Casimir inequalities for a spin-(½, ½, 1, ½, ½) Heisenberg strip with five sites, one square and one pendant spin per cell

Each cell n ∈ ℤ has spins aₙ, bₙ, cₙ, dₙ and fₙ of lengths ½, ½, 1, ½ and ½ (ħ = 1), and

H = Σₙ [aₙ·bₙ + aₙ·cₙ + bₙ·dₙ + bₙ·fₙ + dₙ·bₙ₊₁ + fₙ·bₙ₊₁].

Bound the ground-state energy per cell, e, in exact rationals by adding angular momenta.

Bounds and percentage ranges are rounded outwards (lower ends down, upper ends up), but a fraction's decimal after ≈ is rounded to the nearest. The gap and percentages come from the printed bounds.

Averaged over n, let x = ⟨aₙ·bₙ⟩, y = ⟨aₙ·cₙ⟩ and z = ⟨bₙ·dₙ + bₙ·fₙ + dₙ·bₙ₊₁ + fₙ·bₙ₊₁⟩/4, so that e = x + y + 4z. A block here is two groups of spins, with one coupling inside each and one between them. The pairs in a group of total length A add up to [A(A + 1) − Σs(s + 1)]/2, and groups of lengths A ≥ B have a scalar product in [−B(A + 1), AB]. A block's lowest level, averaged over its images under the lattice's symmetries, is a linear inequality on the means, and a linear program combines these.

Single bonds give x ≥ −3/4, y ≥ −1 and z ≥ −3/4, so e ≥ −3/4 − 1 − 3 = −19/4 = −4.75.

Blocks of three spins:
- a₁·(b₁ + c₁) ≥ −½×(3/2 + 1), so x + y ≥ −5/4 (the last optimum had −7/4).
- b₁·(d₁ + f₁) ≥ −½×(1 + 1), so z ≥ −1/2 (was −3/4).
Then e = (x + y) + 4z ≥ −5/4 − 2 = −13/4 = −3.25. An optimal point is x = −1/4, y = −1, z = −1/2.

Blocks of four spins:
- b₂·(d₁ + f₁ + d₂) ≥ −½×(3/2 + 1), so z ≥ −5/12 (was −1/2).
Then e = (x + y) + 4z ≥ −5/4 − 5/3 = −35/12 ≈ −2.9167. An optimal point is x = −1/4, y = −1, z = −5/12.

Blocks of five spins:
- b₂·(d₁ + f₁ + d₂ + f₂) ≥ −½×(2 + 1), so z ≥ −3/8 (was −5/12).
Then e = (x + y) + 4z ≥ −5/4 − 3/2 = −11/4 = −2.75. An optimal point is x = −1/4, y = −1, z = −3/8. Such blocks of six gain nothing in x, y and z alone.

All two-group blocks of up to six among seven consecutive spins (ordered a₁, b₁, c₁, d₁, f₁, a₂, …), with 17 unknowns, stay at −11/4.

From above, take products of blocks in which two groups at full length are coupled to their least total spin. The projection theorem gives the moments, and a bond between blocks has their product. Periods of 1 and 2 cells were searched.
- Single spins, repeated every cell: point a₁, d₁, f₁ up and b₁, c₁ down. Then x = −1/4, y = −1/2 and z = −1/4, so e ≤ −7/4 = −1.75.
- Pairs, repeated every cell: couple c₁ with a₁ to total spin ½, pointing up, so that ⟨a₁·c₁⟩ = −1, ⟨cᶻ₁⟩ = 2/3 and ⟨aᶻ₁⟩ = −1/6; point b₁ up and d₁, f₁ down. Then x = −1/12, y = −1 and z = −1/4, so e ≤ −25/12 ≈ −2.0833.
- Up to five spins, repeated every two cells: couple b₁ + c₁ (spin 3/2) with a₁ to total spin 1, pointing up, so that ⟨a₁·b₁⟩ = −5/12, ⟨a₁·c₁⟩ = −5/6, ⟨bᶻ₁⟩ = 5/12, ⟨cᶻ₁⟩ = 5/6 and ⟨aᶻ₁⟩ = −1/4; couple d₁ + f₁ + d₂ + f₂ (spin 2) with b₂ to total spin 3/2, pointing down, so that, for example, ⟨d₁·b₂⟩ = −3/8, ⟨dᶻ₁⟩ = −9/20 and ⟨bᶻ₂⟩ = 3/10; couple c₂ with a₂ to total spin ½, pointing up, so that ⟨a₂·c₂⟩ = −1, ⟨cᶻ₂⟩ = 2/3 and ⟨aᶻ₂⟩ = −1/6. Then x = (−5/12 − 1/20)/2 = −7/30, y = (−5/6 − 1)/2 = −11/12 and z = (−4×3/16 − 4×3/8)/8 = −9/32, so e ≤ −91/40 = −2.275.

Numerically, weighted clusters of 11 spins certify e ≥ −2.648 (0.3 s for the best cluster tried), and a matrix-product state of bond dimension 32 certifies e ≤ −2.589 (1 s). The gap between the rational bounds −11/4 and −91/40 is 0.475, about 18% of |e| ≈ 2.589. By the numerical bounds, the rational lower bound's own error is 21 to 34% of that gap.

The matrix-product state has x = −0.2168, y = −0.9624 and z = −0.3526 (uncertified). Its excess over −11/4, which includes its own error, is the sum of each inequality's slack times its multiplier:

inequality | slack | multiplier | product
x + y ≥ −5/4 | 0.0708 | 1 | 0.0708
z ≥ −3/8 | 0.0224 | 4 | 0.0896

These products, from the rounded means, add up to 0.1604.